Density-matrix bounds for ClO and a second ClO at infinite separation

A is chlorine monoxide (ClO). The bond length is set to 1.59 Å. H_A is its Coulomb Hamiltonian in the natural orbitals of a ²B₁ CASSCF(9,6)/cc-pVDZ solution (C2v labels), with 8 inner orbitals (6 a₁, 1 b₁, 1 b₂) kept full. It is counted from the determinant with occupations |222210⟩, at −534.2465 hartree.
1 (b₂): π; Cl 3p 76%, O 2p 24%
2 (b₂): π*; O 2p 75%, Cl 3p 24%
3 (b₁): π; Cl 3p 83%, O 2p 17%
4 (a₁): σ; O 2p 54%, Cl 3p 44%
5 (b₁): π*; O 2p 83%, Cl 3p 17%
6 (a₁): σ*; Cl 3p 48%, O 2p 37%

B is a copy of A, with orbitals 7 to 12.

E is the lowest energy, in millihartree (mEh), of H = H_A + H_B with 18 electrons, in any spin and shared in any way between these fixed orbitals. This finite model is defined by its integrals in double precision, and its lower bounds say nothing about the continuum. Does a lower bound for the whole equal the sum of those for the parts?

Energy bounds are rounded outwards (lower ones down, upper ones up). The gaps and percentages that follow come from the printed numbers.

⟨H⟩ is linear in the one- and two-electron density matrices (the moments), so its minimum under conditions that every state obeys is a lower bound, here certified in interval arithmetic. The minimizing moments are called the optimum. With annihilators a, occupations n = a†a and their total N, ⟨Y†Y⟩ ≥ 0 for any linear combination Y of monomials aa (D), a†a† (Q) or a†a (G). For aaa (T1) or a†aa (T2), the three-electron terms cancel in ⟨Y†Y + YY†⟩ ≥ 0. T2′ is ⟨Y†Y + CC†⟩ ≥ 0, where C is of type a†aa and Y adds single annihilators to it.

With 9 electrons, A's lowest doublet has the leading weights |222210⟩ 0.964, |222012⟩ 0.017, |221121⟩ 0.015, |222111⟩ 0.0019. H conserves N_A, the number of electrons on A, so each part can be bounded alone at each charge, by DQG from below and full CI from above.
N_A | charges | spins of the trial states | E_A in | E_B in | sum in
7 | ClO²⁺ + ClO²⁻ | 1/2, 1/2 | [1164.8, 1197.0] | [842.0, 842.1] | [2006.8, 2039.1]
8 | ClO⁺ + ClO⁻ | 1, 0 | [335.1, 345.4] | [17.1, 17.2] | [352.2, 362.6]
9 | ClO + ClO | 1/2, 1/2 | [−49.203, −45.518] | [−49.203, −45.518] | [−98.406, −91.036]
10 | ClO⁻ + ClO⁺ | 0, 1 | [17.1, 17.2] | [335.1, 345.4] | [352.2, 362.6]
11 | ClO²⁻ + ClO²⁺ | 1/2, 1/2 | [842.0, 842.1] | [1164.8, 1197.0] | [2006.8, 2039.1]
By the same method, the other splits lie above 4822. So −98.406 ≤ E ≤ −91.036, and this model's lowest split is ClO + ClO. T1 and T2′ on each part raise the lower bound to −91.574. The trial energy of ClO⁺ + ClO⁻ is 453.636 mEh higher. This transfer energy is not the real species', since the orbitals were optimized for ClO + ClO, and favour those charges. The correlation energy, −E, is thus 91.036 mEh.

Now bound all 12 orbitals together, with spin-averaged moments and only ⟨X(N − 18)⟩ = 0 for X = 1 or a†a. The integer cuts are ⟨(N_A − j)(N_A − j − 1)⟩ ≥ 0 for whole j, which hold since no integer lies between j and j + 1. Gaps are to the numerically exact trial energy, −91.036. The last four columns are rounded, uncertified moments of each optimum.
conditions | E ≥ | gap over correlation energy | seconds | ⟨N_A⟩ | its variance | ⟨H_A⟩ | ⟨H_B⟩
DQ | −3109 | 3315% | 0.1 | 9.000 | −6.000 | −1554.2 | −1554.2
DQ, and variance ≥ 0 | −787 | 764% | 0.2 | 9.000 | 0.000 | −393.1 | −393.1
DQG | −99.89 | 9.7% | 0.4 | 9.000 | 0.003 | −49.9 | −49.9
DQG+T1 | −97.29 | 6.9% | 1.0 | 9.000 | 0.001 | −48.6 | −48.6
DQG, plus T1 and T2′ on each part | −91.760 | 0.80% | 0.9 | 9.000 | 0.000 | −45.9 | −45.9
DQG+T1+T2′ | −91.573 | 0.59% | 5.4 | 9.000 | 0.000 | −45.8 | −45.8
DQG and integer cuts | −99.89 | 9.7% | 0.4 | 9.000 | 0.003 | −49.9 | −49.9
DQG+T1+T2′ and integer cuts | −91.573 | 0.59% | 5.6 | 9.000 | 0.000 | −45.8 | −45.8

DQ allows a negative variance, which G forbids with Y = N_A − 9.000. Variance ≥ 0 alone brings 77% of G's gain. DQG on the whole is 1.484 mEh (1.6% of the correlation energy) below DQG on the parts. Its occupations are 2.00, 1.95, 1.98, 1.94, 1.07, 0.06, 2.00, 1.95, 1.98, 1.94, 1.07, 0.06, against 2.00, 2.00, 1.98, 1.95, 1.02, 0.06, 2.00, 2.00, 1.98, 1.95, 1.02, 0.06 in Ψ, the product of the two trial states, each averaged over its spin. The line through A's lower bounds at 9 and 10 electrons passes under those at every other charge, shown or not, so H_A ≥ −49.203 + 66.303(N_A − 9). At ⟨N_A⟩ − 9 = 0.0000 that asks for −49.3, and the optimum's −49.9 breaks it.

The DQG optimum violates T1 across the two parts, for example on orbitals 6 [A: σ*], 10 [B: σ] and 12 [B: σ*]. For Y = a₁₂↑a₁₀↑a₆↑ (braces are anticommutators), {Y†, Y} = n₆↑n₁₀↑n₁₂↑ + (1−n₆↑)(1−n₁₀↑)(1−n₁₂↑) = 1 − n₆↑ − n₁₀↑ − n₁₂↑ + n₆↑n₁₀↑ + n₆↑n₁₂↑ + n₁₀↑n₁₂↑ has the mean 0.001 in Ψ, but −0.004 in that optimum. Adding this inequality gives E ≥ −99.80, closing 1.0% of the gap.

The DQG optimum violates T2 across the two parts, for example on orbitals 4 [A: σ], 10 [B: σ] and 12 [B: σ*]. For Y = a†₄↓a₁₂↑a₁₀↑, {Y†, Y} = (1−n₄↓)n₁₀↑n₁₂↑ + n₄↓(1−n₁₀↑)(1−n₁₂↑) = n₄↓ − n₄↓n₁₀↑ − n₄↓n₁₂↑ + n₁₀↑n₁₂↑ has the mean 0.001 in Ψ, but −0.003 in that optimum. Adding this inequality gives E ≥ −99.85, closing 0.5% of the gap. Some tries that closed less are left out.